Lowest energy at 2/3 flux quantum per cell in an oblique lattice with plane group p1

A spinless charge in the infinite plane has H = (−i∇ − A)² + V, with

V = −0.1 C₁ + 0.1 C₂ − 0.05 C₃
C₁ = sin x
C₂ = cos y
C₃ = cos(x − y)

The coordinates are the phases bᵢ·r of the cell's reciprocal basis, so ∇² = ∂x² + 0.5∂x∂y + 2∂y², with energies in units of ħ²b₁²/2m. Reciprocal vectors G = (h, j) have integer entries, and |G|² = h² + 0.5hj + 2j². Lengths are in units of 1/b₁. The field B = curl A is uniform, and B times the cell's area is 2π × 2/3. Bound the bottom E₀ of the spectrum.

Bounds are rounded outwards (lower ones down, upper ones up) unless marked ≈, and the factors exp(−X/2) and √(1 − exp(−X)) below are rounded up. Percentages come from the printed numbers.

The cell's area is 4π²/√1.9375, so B ≈ 0.14768954, and without V the Landau levels are (2n + 1)B. Term by term V ≥ −(0.1×1 + 0.1×1 + 0.05×1) = −0.25, and subdividing the cell proves V ≥ v = −0.221. Hence E₀ ≥ B + v ≥ −0.0734. By the diamagnetic inequality, E₀ is also at least its value with no field, which plane waves put above −0.0080. To mix the two, let K = (−i∇ − A)² ≥ B and write H = 0.8K + (0.2K + V). The bracket is at least the bottom of −0.2∇² + V, which plane waves put above −0.0377. So E₀ ≥ 0.8B − 0.0377 ≥ 0.0804, better than either.

Let P project on the lowest Landau level. It turns a wave exp(iG·r) into exp(−X/2) times a unitary, with X = |G|²/2B. These are the waves of V and V²:

wave | G² | sum of coefficients' sizes ≤ | X | exp(−X/2) ≤
C₁ | 1 | 1 | 3.385 | 0.185
C₂ | 2 | 1 | 6.77 | 0.034
C₃ | 2.5 | 1 | 8.46 | 0.015
C₄ = cos x | 1 | 1 | 3.385 | 0.185
C₅ = sin y | 2 | 1 | 6.77 | 0.034
C₆ = sin(x − y) | 2.5 | 1 | 8.46 | 0.015
C₇ = sin(x + y) | 3.5 | 1 | 11.8 | 0.003
C₈ = cos 2x | 4 | 1 | 13.5 | 0.002
C₉ = sin(2x − y) | 5 | 1 | 16.9 | 0.001
C₁₀ = cos(x − 2y) | 8 | 1 | 27.1 | 0.001
C₁₁ = cos 2y | 8 | 1 | 27.1 | 0.001
C₁₂ = cos(2x − 2y) | 10 | 1 | 33.9 | 0.001

So ‖PVP‖ ≤ 0.1×0.185 + 0.1×0.034 + 0.05×0.015 = 0.02265. Each wave leaks out of the level with amplitude √(1 − exp(−X)), so the squared coupling to higher levels is at most (0.1×0.983 + 0.1×1 + 0.05×1)² ≤ 0.0617. It's also at most ‖PV²P‖, and
V² = 0.01125 − 0.005 C₄ + 0.005 C₅ − 0.01 C₆ − 0.01 C₇ − 0.005 C₈ + 0.005 C₉ − 0.005 C₁₀ + 0.005 C₁₁ + 0.00125 C₁₂
makes that at most 0.01125 + 0.005×0.185 + 0.005×0.034 + 0.01×0.015 + 0.01×0.003 + 0.005×0.002 + 0.005×0.001 + 0.005×0.001 + 0.005×0.001 + 0.00125×0.001 ≤ 0.0126. The two blocks of H are at least B − 0.02265 ≥ 0.12503 and 3B + v ≥ 0.22206. The 2×2 matrix with that diagonal and squared coupling 0.0126 gives E₀ ≥ 0.0512, which is no improvement. From above, the level's Gaussian state damps each wave by exp(−X). Centred at (1/2, 1)π, where C₁ ≈ 1.00, C₂ ≈ −1.00 and C₃ ≈ 0, it gives E₀ ≤ 0.1442.

The unitaries for (1, 0) and (0, 1) commute up to exp(±2πi × 3/2), so they reduce to 2×2 clock and shift matrices, times phases exp(iθ₁) and exp(iθ₂). Now let P keep N levels. At each θ, Ritz's method gives an upper bound. Any E < (2N + 1)B + v is a lower one if no eigenvalue falls below it on subtracting [PV²P − (PVP)²]/[(2N + 1)B + v − E] (Schur). The best state's energy is stationary in θ, so a grid of half-spacing δ misses it by at most ½Σ|V(G)|(|h| + |j|)²δ² ≈ 0.200δ², an allowance that the lower bounds include.

N | (2N + 1)B + v | E₀ ≥ | E₀ ≤ | width/(B − E₀) | allowance for θ | time
1 | 0.22 | 0.0588 | 0.1290 | 258% | 0.0015 | 0.2 s
2 | 0.52 | 0.1024 | 0.1290 | 98% | 0.00017 | 0.8 s
4 | 1.11 | 0.1165 | 0.1254 | 33% | 0.00017 | 0.5 s
8 | 2.29 | 0.1201 | 0.1215 | 5.1% | 1.9×10⁻⁵ | 1.4 s
32 | 9.38 | 0.1204952 | 0.1204974 | 0.0081% | 2.1×10⁻⁶ | 14 s

So 0.1204952 ≤ E₀ ≤ 0.1204974, and the lattice lowers the energy by between 0.0271921 and 0.0271944. The lowest level's upper bound alone finds 69% of the proved 0.0271921. At other fields:

flux quanta | B | E₀ | B − E₀
0 | 0 | [−0.0080, −0.0079] | [0.0079, 0.0080]
2/3 | 0.14768954 | [0.1204952, 0.1204974] | [0.0271921, 0.0271944]
1 | 0.22153 | [0.1735, 0.1737] | [0.0478, 0.0481]
2 | 0.44307 | [0.3738, 0.3739] | [0.0691, 0.0693]